An electron in a tetragonal nanocrystal with 28 facets

In nm, the crystal is cut out by x ≤ 5, x + z ≤ 6, x + 2z ≤ 8 and x + y + 2z ≤ 10, with their images under all sign changes and the exchange of x and y. Bound the lowest eigenvalue λ of the continuum −∇² with hard walls, and the confinement energy 38.1λ/m meV for an effective mass of m = 0.13 electron masses.

Bounds are rounded outwards (lower ones down, upper ones up). Gaps, percentages and energies in meV come from the printed bounds.

facet | copies | corners | area | distance from (0, 0, 0) | copies×area/distance
x = 5 | 4 | (5, −3, −1), (5, 3, −1), (5, 5, 0), (5, 3, 1), (5, −3, 1), (5, −5, 0) | 16 | 5 | 64/5
x + z = 6 | 8 | (5, −3, 1), (5, 3, 1), (4, 2, 2), (4, −2, 2) | 5√2 | 3√2 | 40/3
x + 2z = 8 | 8 | (2, −2, 3), (4, −2, 2), (4, 2, 2), (2, 2, 3), (0, 0, 4) | 6√5 | 8√5/5 | 30
x + y + 2z = 10 | 8 | (2, 2, 3), (4, 2, 2), (5, 3, 1), (5, 5, 0), (3, 5, 1), (2, 4, 2) | 4√6 | 5√6/3 | 96/5

The volume is 320/3 + 80 + 128 + 320/3 = 1264/3, and a ball of that volume has a lower level (Faber–Krahn), so λ ≥ 0.4563. A trial state that is constant on scaled copies of the surface gives λ ≤ π²Σ(area/distance)/(3×volume) ≈ π²×75.333/(3×421.33), at most 0.5883.

The section at height z or −z has the area S = 100 − 8z² for 0 ≤ z ≤ 1, 136 − 48z + 4z² for 1 ≤ z ≤ 2, 184 − 80z + 8z² for 2 ≤ z ≤ 3 and 256 − 128z + 16z² for 3 ≤ z ≤ 4. By Faber–Krahn in the plane it costs at least V = (2.4048255…)²π/S, so the lowest level of −f″ + Vf is a lower bound. With each slab's least V, integrate −f″ + Vf = 0.411f downwards from f(4) = 0:

down to z | largest S | V ≥ | −f′/f
3.75 | 1.000 | 18.1 | 5.38
3.5 | 4.000 | 4.54 | 2.83
3.25 | 9.000 | 2.01 | 1.91
3 | 16.00 | 1.13 | 1.42
2.75 | 24.50 | 0.741 | 1.11
2.5 | 34.00 | 0.534 | 0.893
2.25 | 44.50 | 0.408 | 0.730
2 | 56.00 | 0.324 | 0.598
1.75 | 64.25 | 0.282 | 0.492
1.5 | 73.00 | 0.248 | 0.402
1.25 | 82.25 | 0.220 | 0.321
1 | 92.00 | 0.197 | 0.248
0.75 | 95.50 | 0.190 | 0.181
0.5 | 98.00 | 0.185 | 0.119
0.25 | 99.50 | 0.182 | 0.059
0 | 100.0 | 0.181 | 0.0016

With no node and f still growing at the middle, λ ≥ 0.411. Among states even under x → −x, y → −y and z → −z, Liu's Crouzeix–Raviart bound (12480 faces) puts the first two levels above 0.498 and 1.28. Given the second, Lehmann–Goerisch turns each Ritz upper bound into a lower one, here with polynomials on 116 tetrahedra:

degree | functions | lower | upper | gap/upper | time
2 | 151 | 0.520 | 0.532 | 2.3% | 20 ms
3 | 512 | 0.52490 | 0.52540 | 0.095% | 50 ms
4 | 1218 | 0.52507 | 0.52521 | 0.027% | 0.1 s
6 | 4129 | 0.525130 | 0.525153 | 0.0044% | 0.9 s

With 0.525130 ≤ λ ≤ 0.525153, the energy is 153.903 to 153.911 meV, of which Faber–Krahn proves 87% and the slices 78%. The lowest level that is odd under x → −x lies in [0.92811, 0.92850], by the same method, so it is 118.09 to 118.22 meV higher. The lowest level that is odd under z → −z lies in [1.33788, 1.33843], by the same method, so it is 238.19 to 238.36 meV higher.